A ±J spin glass on the Shastry–Sutherland lattice, repeating every 24 sites

The infinite Shastry–Sutherland lattice has sites (1,−2), (−2,−1), (2,1), (−1,2), repeated with periods (6,0) and (0,6), with metric R² = x² + y². Spins σ = ±1 have H = −Σ J σσ′, with bonds on the pairs at R² = 8 and those at 10. The couplings have periods (18,0) and (0,12). A cell's sites are a (1,−2), b (7,−2), c (13,−2), d (−2,−1), e (4,−1), f (10,−1), g (2,1), h (8,1), i (14,1), j (−1,2), k (5,2), l (11,2), m (1,4), n (7,4), o (13,4), p (−2,5), q (4,5), r (10,5), s (2,7), t (8,7), u (14,7), v (−1,8), w (5,8), x (11,8). Two letters name a bond, which may cross into the next cell. Unless listed, J = 1.

Sample 1: J = −1 on ae, ag, be, bh, bw, cu, di, dj, dv, ek, fh, fl, fx, hl, kn, lo, ms, pu, pv.
Sample 2: J = −1 on ag, as, av, be, cd, ci, cx, ew, fh, gm, ij, io, jp, mq, pv, rt, sv, tw, tx, uv, ux.
Sample 3: J = −1 on as, av, be, bw, cd, cu, ek, ew, fh, fx, hk, io, jm, lr, mq, nr, nt, pu, qs, sv, tw, tx, uv.
Sample 4: J = −1 on ae, cf, cu, di, dj, eg, fl, gj, gm, hk, hn, jm, kn, lo, lr, ms, nr, qw, sv, sw, tw, ux.

Bound each sample's ground-state energy per cell, E₀, over all configurations of the infinite lattice.

Per cell, E = −S + 2W, where S is the sum of the strengths |J|, and W is that sum over the broken (positive) terms. A loop with a negative product of J is frustrated: it must break a bond. If such loops are weighted so that those through each term add to at most its strength, their total weight is at most W. Those tried here repeat no letter, and loops must close in the infinite lattice.

Sample 1 has S = 60. Its shortest candidates have 3 terms (adv, btw, cdi, cfx, cux, egk, fhl, hkn, ilo, knq, lor, mqs, opu), and the best weights give W ≥ 10. Breaking ad, bt, cd, cx, eg, fh, kn, lo, mq, op in every cell would pay for these, but gives aews no break. Allowing up to 4, 5 terms (25, 49 candidates) gives 11, 12.
The certificate puts weight 1 on btw; 1/2 on cux, cdi, cfx, egk, fhl, hkn, ilo, knq, lor, aews, advs, bekh, cfli, hlrn, mqws, opvu, agjdv, adcuv, gkqsm, ijpuo, mpvsq, opuxr. So E₀ ≥ −60 + 2·12 = −36.
Setting σ = +1 only on a, b, d, f, s, u, v breaks bt, cd, cf, dv, ek, hl, kn, lo, ou, qs, sw, ux, so W = 12 and E₀ = −36. The shortest loops proved 83% of W. A ground state can break terms with spare strength only at zero density, and here these are ae, ag, be, bf, bh, di, dj, eg, ew, fh, fx, gj, gm, ij, jm, jp, mp, nq, nr, nt, qw, rt, rx, tx.

Sample 2 has S = 60. Its shortest candidates have 3 terms (adv, aeg, asv, bfh, btw, cfx, dij, fhl, gjm, ilo, jmp, mqs, nrt), and the best weights give W ≥ 10. Breaking ae, av, bt, cf, di, fh, il, jm, mq, nr in every cell would pay for these, but gives adjg no break. Allowing up to 4, 5, 6, 7 terms (27, 49, 113, 237 candidates) gives 12, 25/2, 25/2, 13.
The certificate puts weight 1 on aeg, adv, btw, cfx, dij, fhl, ilo, nrt, bekh, mqws, orxu; 1/2 on gjm, jmp, gkqsvpm, gjpvsqk. So E₀ ≥ −60 + 2·13 = −34.
Setting σ = −1 only on a, c, e, m, o, p, t, u breaks ad, bt, cf, eg, ek, fh, ij, jm, lo, ms, nt, or, sv, so W = 13 and E₀ = −34. The shortest loops proved 77% of W. Strength is spare on as, bf, cd, ci, cu, ew, hn, kn, lr, nq, op, pu, tx, uv.

Sample 3 has S = 60. Its shortest candidates have 3 terms (adv, asv, bew, bfh, cdi, cfx, cux, egk, fhl, gjm, hkn, ilo, jmp, lor, opu, qsw, rtx), and the best weights give W ≥ 12. Breaking av, be, cd, cx, eg, fh, hk, jm, lo, op, qs, rt in every cell would pay for these, but gives aekg no break. Allowing up to 4, 5, 6, 7, 8 terms (29, 55, 111, 239, 516 candidates) gives 13, 27/2, 27/2, 27/2, 14.
The certificate puts weight 1 on adv, bew, cdi, egk, fhl, gjm, hkn, qsw, mpvs; 1/2 on cux, cfx, ilo, lor, opu, ijpo, nrxt, bfxrt, bfcuornt, ijpuxtrl. So E₀ ≥ −60 + 2·14 = −32.
Setting σ = +1 only on m, o, r, s, u, w, x breaks av, be, cd, cx, ek, fh, gm, hk, lo, mp, nt, op, qw, rt, so W = 14 and E₀ = −32. The shortest loops proved 86% of W. Strength is spare on ae, ag, as, bh, dj, kq, mq, nq, tw, uv.

Sample 4 has S = 60. Its shortest candidates have 3 terms (asv, btw, cdi, cfx, egk, fhl, gjm, hkn, ilo, jmp, knq, mqs, nrt), and the best weights give W ≥ 11. Breaking as, bt, cd, cf, eg, fh, il, jm, kn, mq, nr in every cell would pay for these, but gives aekg no break. Allowing up to 4, 5, 6, 7, 8 terms (27, 53, 121, 235, 498 candidates) gives 12, 25/2, 25/2, 25/2, 13.
The certificate puts weight 1 on btw, cdi, cfx, fhl, ilo, nrt, orxu; 1/2 on egk, gjm, hkn, jmp, knq, mqs, advs, bekh, aewsv, begmqnh, asqkgjpv, advpmswe. So E₀ ≥ −60 + 2·13 = −34.
Setting σ = +1 only on a, c, d, g, k, l, n, q, s breaks av, ci, cx, dv, ek, hl, il, jm, kn, mq, nt, tw, ux, so W = 13 and E₀ = −34. The shortest loops proved 85% of W. Strength is spare on ag, bf, cu, dj, ij, lr, op, pu, qw, tx, uv.

All this took 1 s.